Frustrating spins 7/2 on a centred triangle

All 4 sites have spin s = 7/2. H = Σ J Sᵢ·Sⱼ over 6 bonds:
J = 2 on 1–3
J = 1 on 1–2, 1–4
J = x on 2–3, 2–4, 3–4
As x rises from 0, bound the first point x* at which the ground state's total spin changes.

Bounds are rounded outwards (lower ones down, upper ones up), and the intercepts and slopes of the states' lines are rounded up. Percentages come from the printed bounds.

Write H = A + xB. For x ≤ 0, Lieb–Mattis applies to the sublattices {1} and {2,3,4}, of spins 7/2 and 3×7/2 = 21/2, so S = 7. Let E be the lowest energy with S = 7, and F that of the other 14 sectors. Certified diagonalization (<0.1 s) gives, at x = 0:
S | multiplets | energy ≥ | slope ⟨B⟩ ≤
3 | 38 | −40.707 | 0.522
4 | 42 | −43.999 | 7.992
5 | 43 | −47.331 | 16.472
6 | 41 | −50.692 | 25.960
7 | 36 | −54.074 | 36.453
8 | 28 | −43.794 | 36.164
9 | 21 | −32.122 | 35.913
10 | 15 | −19.011 | 35.742
The 7 sectors left out have energy ≥ −37.478.

Split B into solvable pieces, with S(…) summing spins:
  0.5 S(2,3,4)² ≥ 0.5×(1/2)×(3/2) = 0.375
Subtract the squares' s(s+1) terms, 1.5×15.75 = 23.625. So B ≥ 0.375 − 23.625 = −23.25. By Weyl, F ≥ −50.692 − 23.25x while E's state at x = 0 gives E ≤ −54.073 + 36.453x, so x* ≥ 3.381/59.703 ≥ 0.0566.

E and F are concave, so they lie above their chords and below their states' lines ⟨A⟩ + x⟨B⟩. The spin holds while one of E's lines is under F's chords, and has changed once one of F's lines is under E's chords. A coarse scan first finds the spin changed at x = 0.5, so start there.
x = 0.5: E ≥ −35.939 with line −53.923 + 35.969x, and F ≥ −40.514 (S = 3) with line −40.596 + 0.165x.
  −54.073 + 36.453x minus F's chord is −3.381 at 0 and 4.6675 at 0.5, so x* ≥ 0.5×3.381/8.0485 ≥ 0.21.
  S = 6's line from x = 0, −50.691 + 25.96x, minus E's chord is 3.383 at 0 and −1.772 at 0.5, so x* ≤ 0.5×3.383/5.155 ≤ 0.33.
x = 0.3: E ≥ −43.165 with line −54.039 + 36.252x, and F ≥ −42.929 (S = 6) with line −50.658 + 25.767x.
  [0, 0.3] is safe: at worst, at 0.3, −43.163 < −42.929.
  −54.039 + 36.252x minus F's chord is −0.2344 at 0.3 and 4.601 at 0.5, so x* ≥ 0.3 + 0.2×0.2344/4.8354 ≥ 0.309.
  −50.658 + 25.767x minus E's chord is 0.2371 at 0.3 and −1.8355 at 0.5, so x* ≤ 0.3 + 0.2×0.2371/2.0726 ≤ 0.323.
x = 0.33: E ≥ −42.0772 with line −54.03 + 36.2208x, and F ≥ −42.1563 (S = 6) with line −50.6494 + 25.737x.
  −54.03 + 36.2208x minus F's chord is −0.23476 at 0.3 and 0.079164 at 0.33, so x* ≥ 0.3 + 0.03×0.23476/0.313924 ≥ 0.3224.
  −50.6494 + 25.737x minus E's chord is 0.2367 at 0.3 and −0.07899 at 0.33, so x* ≤ 0.3 + 0.03×0.2367/0.31569 ≤ 0.3225.

So 0.3224 ≤ x* ≤ 0.3225. The width is 0.031% of the lower end, and Weyl's bound reached 18% of that end. To first order in x, S = 6 would cross at (−50.692 + 54.074)/(36.453 − 25.96) ≈ 0.322. Classical spins start to cant near 0.333. Further diagonalization finds a ground state with S = 6 at x = 0.324; S = 3 at x = 0.5; S = 0 at x = 1 and 1.5; S = 1 at x = 2; S = 2 at x = 3; S = 3 at x = 5 and 10.